Ground state of a quantum graph with two independent loops and seven Dirichlet ends

The wires are AB, AC, AG, BD, CE, CF, DI, EG, FH, HI, BO, DO, EO, FO, GO, HO, IO of length 1. On each, the Hamiltonian is −d²/dx². At an end marked O, ψ = 0. At the vertices A to I, ψ is continuous and its outgoing slopes add up to zero. Bound the lowest level λ₁.

Bounds are rounded outwards (lower ones down, upper ones up), and the tabulated energies are rounded up. Gaps come from the printed bounds.

The total length is 17, and every point has two routes to O that share no wire, so rearrangement onto an interval gives λ₁ ≥ π²/289 ≥ 0.0341.

The torsion function w solves −w″ = 1. Its vertex values, named after the vertices, obey Σ(own − neighbour's)/ℓ = Σℓ/2, summed over a vertex's wires, of lengths ℓ:

6A − 2B − 2C − 2G = 3
−2A + 6B − 2D = 3
−2A + 6C − 2E − 2F = 3
−2B + 6D − 2I = 3
−2C + 6E − 2G = 3
−2C + 6F − 2H = 3
−2A − 2E + 6G = 3
−2F + 6H − 2I = 3
−2D − 2H + 6I = 3

So (A, B, C, D, E, F, G, H, I) = (114, 81, 114, 69, 87, 81, 87, 69, 66)/40.

wire | ℓ | w, with x from the first end | maximum | ∫w | ∫w²
AB | 1 | 57/20 − 13x/40 − x²/2 | 57/20 at A | 121/48 | 6.413
AC | 1 | 57/20 + x/2 − x²/2 | 119/40 at x = 1/2 | 44/15 | 8.606
AG | 1 | 57/20 − 7x/40 − x²/2 | 57/20 at A | 2.596 | 6.778
BD | 1 | 81/40 + x/5 − x²/2 | 2.045 at x = 1/5 | 47/24 | 3.844
CE | 1 | 57/20 − 7x/40 − x²/2 | 57/20 at C | 2.596 | 6.778
CF | 1 | 57/20 − 13x/40 − x²/2 | 57/20 at C | 121/48 | 6.413
DI | 1 | 69/40 + 17x/40 − x²/2 | 1.815 at x = 17/40 | 85/48 | 3.138
EG | 1 | 87/40 + x/2 − x²/2 | 23/10 at x = 1/2 | 2.258 | 5.101
FH | 1 | 81/40 + x/5 − x²/2 | 2.045 at x = 1/5 | 47/24 | 3.844
HI | 1 | 69/40 + 17x/40 − x²/2 | 1.815 at x = 17/40 | 85/48 | 3.138
BO | 1 | 81/40 − 61x/40 − x²/2 | 81/40 at B | 1.096 | 1.544
DO | 1 | 69/40 − 49x/40 − x²/2 | 69/40 at D | 0.946 | 1.144
EO | 1 | 87/40 − 67x/40 − x²/2 | 87/40 at E | 1.171 | 1.766
FO | 1 | 81/40 − 61x/40 − x²/2 | 81/40 at F | 1.096 | 1.544
GO | 1 | 87/40 − 67x/40 − x²/2 | 87/40 at G | 1.171 | 1.766
HO | 1 | 69/40 − 49x/40 − x²/2 | 69/40 at H | 0.946 | 1.144
IO | 1 | 33/20 − 23x/20 − x²/2 | 33/20 at I | 0.908 | 1.053

For a positive function, the least value of −w″/w is a lower bound (Barta), so λ₁ ≥ 1/max w ≥ 0.3361. As a trial state, w gives λ₁ ≤ ∫w/∫w² ≈ 30.217/64.014, at most 0.4721.

Grounding one more vertex (ψ = 0 there) gives a lowest level of at most λ₂. The new torsion function peaks at 1.581 for A, 2.337 for B, 1.581 for C, 2.699 for D, 2.042 for E, 2.337 for F, 2.042 for G, 2.699 for H and 67/24 for I. With A grounded it has B = 63/68, C = 24/17, D = 87/68, E = 87/68, F = 99/68, G = 63/68, H = 99/68, I = 24/17 and peaks on FH, so Barta gives λ₂ ≥ 0.632.

The energy of w is 30.217/64.014 ≈ 0.47204, and its variance is 17/64.014 − 0.47204² ≈ 0.04275. Temple's bound is 0.47204 − 0.04275/(0.632 − 0.47204), so λ₁ ≥ 0.2047, no better than Barta's 0.3361. Each further step solves −v″ = w and replaces w by v. The table gives its energy and variance, and Temple's bound both with λ₂ ≥ 0.632 and with λ₂ ≥ 1, which an exact count of levels proves.

step | upper | variance | lower, with 0.632 | with 1 | smaller gap/upper | time so far
1 | 0.47204 | 0.04275 | 0.2047 | 0.3910 | 17% | <1 ms
2 | 0.4578 | 0.00165 | 0.4483 | 0.4547 | 0.68% | 2 ms
3 | 0.455597 | 0.000305 | 0.45386 | 0.45503 | 0.12% | 4 ms
4 | 0.45516 | 6.18×10⁻⁵ | 0.45481 | 0.45504 | 0.026% | 6 ms